The mixture A₄B₂ in a one-dimensional trap, with contact forces

Four bosons A of mass 3 and two bosons B of mass 1 move in ℝ, each with p²/2m + ½mx² (ħ = ω = 1). A pair at distance r has V = δ(r) for AA, V = −4δ(r) for AB and V = 2δ(r) for BB. E is the ground-state energy.

Bounds, including those on the pairs' levels, are rounded outwards (lower ones down, upper ones up). The gap and percentages come from the printed numbers.

The total mass is 12 + 2 = 14. Post's identity makes H − 1/2 a sum of pair terms ½wp² + ½kr² + V, with k = mm′/14 and w = (m + m′)²/(14mm′). For gδ(r) the lowest level is η√(wk), where 2Γ(¾ − η/2)/Γ(¼ − η/2) = −γ and γ = g/(w³k)^¼.
pair | number | k | w | √(wk) | γ | η | level ≥
AA | 6 | 9/14 | 2/7 | 0.4286 | 2.8577 | 1.1770 | 0.5044
AB | 8 | 3/14 | 8/21 | 0.2857143 | −12.124355653 | −73.4982995 | −20.9996
BB | 1 | 1/14 | 2/7 | 0.1429 | 9.899 | 1.3910 | 0.1987
So E ≥ 0.5 + 6 × 0.5044 − 8 × 20.9996 + 0.1987 = −164.2717.

The internal kinetic energy of A₄ and B₂ can be reshared, since any normalized mix of pᵢ − P/N, pⱼ − P′/N′ and two species' relative momentum is conjugate to r, with P and P′ their total momenta. A share s from N bosons of total mass M gives like pairs w = 4s/M, and n unlike pairs √w = Σ√(s(N − 1)²/Mn) + √((M + M′)²/14MM′n). A gives 0.003 (was 6/7) to AA and 0.997 (was 1/7) to AB; B gives 0.999 (was 6/7) to AB and 0.001 (was 1/7) to BB (40 ms to optimize).
pair | w, rounded down | √(wk) | γ | η | level ≥
AA | 0.003 × 1/3 ≥ 0.0010000 | 0.02535 | 198.6 | 1.4943 | 0.0378
AB | [√(0.997 × 3/32) + √(0.999 × 1/16) + √(7/96)]² ≥ 0.68166 | 0.3821911 | −7.836747047 | −30.7032333 | −11.7346
BB | 0.001 × 2 ≥ 0.0020000 | 0.01195 | 409.1 | 1.4972 | 0.0178
Now E ≥ 0.5 + 6 × 0.0378 − 8 × 11.7346 + 0.0178 = −93.1322.

From above take exp(−½Σar²), with a = 5.6 for AA, 11 for AB and −0.7 for BB. A pair has ⟨r²⟩ = (1/2)R and ⟨δ⟩ = 1/√(πR), where R is its resistance in a network of conductances a. Modes within A have stiffness 4 × 5.6 + 2 × 11 = 44.4 and within B have stiffness 4 × 11 − 2 × 0.7 = 42.6. Energies are rounded up.
pair | R | (1/4)a(1/m + 1/m′) | (1/4)kR | ⟨V⟩ | all such pairs
AA | 2/44.4 ≈ 0.045045 | 0.9334 | 0.0073 | 2.6583 | 21.5940
AB | (3/4)/44.4 + (1/2)/42.6 + 1/88.00 ≈ 0.0399926 | 3.6667 | 0.0022 | −11.2848 | −60.9272
BB | 2/42.6 ≈ 0.0469484 | −0.3500 | 0.0009 | 5.2077 | 4.8586
With the centre of mass, E ≤ −33.9746.

So −93.1322 ≤ E ≤ −33.9746. The gap 59.1576 is 53% of the trial state's Σ|⟨V⟩| = 111, and resharing closed 55% of Post's. Gaussians of the unrounded widths overshoot the reshared levels by totals of 15.8001 for AA, 37.7053 for AB and 5.2014 for BB, leaving 0.4508 for the trial state's extra kinetic energy and rounding. Attraction wins, as E is below the free 3. Without the trap this state has internal energy −34.536 or less, so some of the atoms bind by themselves.

Changing only AB gives:
V for AB | A's share to AB | Post | reshared | upper
4δ(r) | 0.27 | 6.947 | 6.987 | 15.452
−2δ(r) | 0.955 | −38.260 | −22.423 | −3.268
−8δ(r) | 0.999 | −668.275 | −374.622 | −183.857